Band minimum with Rashba spin–orbit coupling, in a rectangular lattice with plane group pg

A spin-½ particle in the infinite plane has H = p² + 0.3 p₁σy − 0.3 p₂σx + V, where p₁ and p₂ are the components of −i∇ along ∇x and across it (on the side of ∇y), and

V = −0.4 C₁ + 0.2 C₂ − 0.2 C₃
C₁ = cos x
C₂ = sin x sin y
C₃ = sin 2y

The coordinates are the phases bᵢ·r of the cell's reciprocal basis, so ∇² = ∂x² + 2∂y², with energies in units of ħ²b₁²/2m. Reciprocal vectors G = (h, j) have integer entries, and |G|² = h² + 2j². Bound its least energy E₁ over all Bloch vectors.

Bounds are rounded outwards (lower ones down, upper ones up), and squared distances are rounded up. Percentages come from the printed numbers.

Term by term V ≥ −(0.4×1 + 0.2×1 + 0.2×1) = −0.8, and subdividing the cell proves V ≥ v = −0.626. First bound E₀, the least energy of p² + V, whose eigenfunction is positive and so fully symmetric.

function | t = p² | mean square
f₁ = 1 | 0 | 1
f₂ = cos x | 1 | 1/2
f₃ = sin x sin y | 3 | 1/4
f₄ = cos 2x | 4 | 1/2
f₅ = sin 2x sin y | 6 | 1/4
f₆ = sin 2y | 8 | 1/2
f₇ = cos x sin 2y | 9 | 1/4

C₁f₁ = f₂
C₂f₁ = f₃
C₃f₁ = f₆
Vf₁ = −0.4 f₂ + 0.2 f₃ − 0.2 f₆
C₁f₂ = (1/2) f₁ + (1/2) f₄
C₂f₂ = (1/2) f₅
C₃f₂ = f₇
Vf₂ = −0.2 f₁ − 0.2 f₄ + 0.1 f₅ − 0.2 f₇

Orthogonal to f₁ and f₂, p² + V ≥ t + v ≥ 3 − 0.626 = 2.374. So E = −0.082 is a lower bound if the Schur complement of p² + V − E on f₁ and f₂ is nonnegative. Each other function lowers that by at most the product of its couplings over t + v − E, which leaves [[a, b], [b, c]], with
a = 0.082 − 0.01/2.456 − 0.02/7.456 ≥ 0.0752
c = 0.541 − 0.02/3.456 − 0.0025/5.456 − 0.01/8.456 ≥ 0.5335
b = −0.2
As a > 0 and ac ≥ b², E₀ ≥ −0.082. From above, f₁ + u f₂ has energy (−0.4 u + 0.5 u²)/(1 + 0.5 u²), and u = 0.37 gives E₀ ≤ −0.074. More functions give −0.08069 ≤ E₀ ≤ −0.08068.

Without V the least energy is min [p² − 0.3 |p|] = −0.0225, so E₁ ≥ −0.6485. Multiplying the minimizing spinor plane wave by that eigenfunction gives E₁ ≤ E₀ − 0.0225 ≤ −0.1031. Completing squares, H = (p₁ + 0.15σy)² + (p₂ − 0.15σx)² − 0.045 + V. A gauge field, even a matrix one, can't bring the kinetic energy below that of the spinor's modulus, so this diamagnetic inequality gives E₁ ≥ E₀ − 0.045 ≥ −0.1257. Or give a share s of p² to the spin terms and the rest to V, and add the two parts' least energies. These rows include the best of s = 0.1, 0.2, …, 0.9:

s | spin part ≥ | lattice part ≥ | E₁ ≥
0.2 | −0.1125 | −0.0979 | −0.2104
0.4 | −0.0563 | −0.1234 | −0.1797
0.6 | −0.0375 | −0.1638 | −0.2013

V's symmetries, with the spin turned to match, and time reversal leave 1/4 of the zone, a quadrilateral with corners Γ = (0, 0), X = (1/2, 0), Y = (0, 1/2) and S = (1/2, 1/2). Keep 86 spinor waves, and use H ≥ p² − 0.3 |p| − 0.626 on the rest, with |p| ≥ |G| − max |k|, in a Schur complement at energy 0.8, to get a lower matrix. Cut the domain into cells, and let μ be the lower matrix's least eigenvalue at k, which is at most the lowest band there. For any point c, μ − |k − c|² is concave in k, so its least value at the corners bounds the whole cell. With rounded entries, eight triangles give E₁ ≥ −0.1152:

corners | μ there | c | squared distance to c | least difference
Γ, (0, 1/4), (1/8, 1/8) | −0.0868, −0.0670, −0.1041 | (0.05, 0.11) | 0.0267, 0.0417, 0.0061 | −0.1135
Γ, (1/4, 0), (1/8, 1/8) | −0.0868, −0.0959, −0.1041 | (0.14, 0.06) | 0.0268, 0.0193, 0.0087 | −0.1152
(0, 1/4), Y, (1/4, 1/4) | −0.0670, 0.2012, −0.0392 | (0.07, 0.25) | 0.0049, 0.1299, 0.0324 | −0.0719
(1/8, 1/8), (0, 1/4), (1/4, 1/4) | −0.1041, −0.0670, −0.0392 | (0.11, 0.14) | 0.0007, 0.0363, 0.0438 | −0.1048
(1/8, 1/8), (1/4, 0), (1/4, 1/4) | −0.1041, −0.0959, −0.0392 | (0.18, 0.07) | 0.0091, 0.0147, 0.0697 | −0.1132
(1/4, 0), X, (1/4, 1/4) | −0.0959, −0.0264, −0.0392 | (0.25, 0.07) | 0.0098, 0.0723, 0.0648 | −0.1057
(1/4, 1/4), Y, S | −0.0392, 0.2012, 0.2841 | (1/4, 1/4) | 0, 0.1875, 0.1875 | −0.0392
(1/4, 1/4), X, S | −0.0392, −0.0264, 0.2841 | (0.37, 0.13) | 0.0432, 0.0507, 0.2907 | −0.0824

Ritz's value at about (0, 0.105), found by the bisection below, gives E₁ ≤ −0.108714. The slack is the distance to the best upper bound, as a share of E₀ − E₁ ≈ 0.0280. Now bisect the worst cell repeatedly, each half keeping its parent's bound if that is better. Here the corner values and distances aren't rounded.

method | E₁ ≥ | slack | time
diamagnetic | −0.1257 | 61% | –
sharing, s = 0.4 | −0.1797 | 254% | –
two triangles | −0.1407 | 114% | 14 ms
eight triangles | −0.1137 | 18% | 79 ms
30 triangles | −0.108748 | 0.12% | 0.3 s
120 triangles | −0.108717 | 0.011% | 1.4 s

So −0.108717 ≤ E₁ ≤ −0.108714. At Γ the band is at least −0.0868, so the minimum isn't there. The spin terms gain between 1.24 and 1.25 times what they do without V. At other couplings:

spin–orbit terms times | E₀ − E₁ | without V | a near-best k
0.5 | [0.0070, 0.0071] | 0.0056 | (0, 0.05)
1 | [0.0280, 0.0281] | 0.0225 | (0, 0.11)
1.5 | [0.0628, 0.0629] | 0.0506 | (0, 0.16)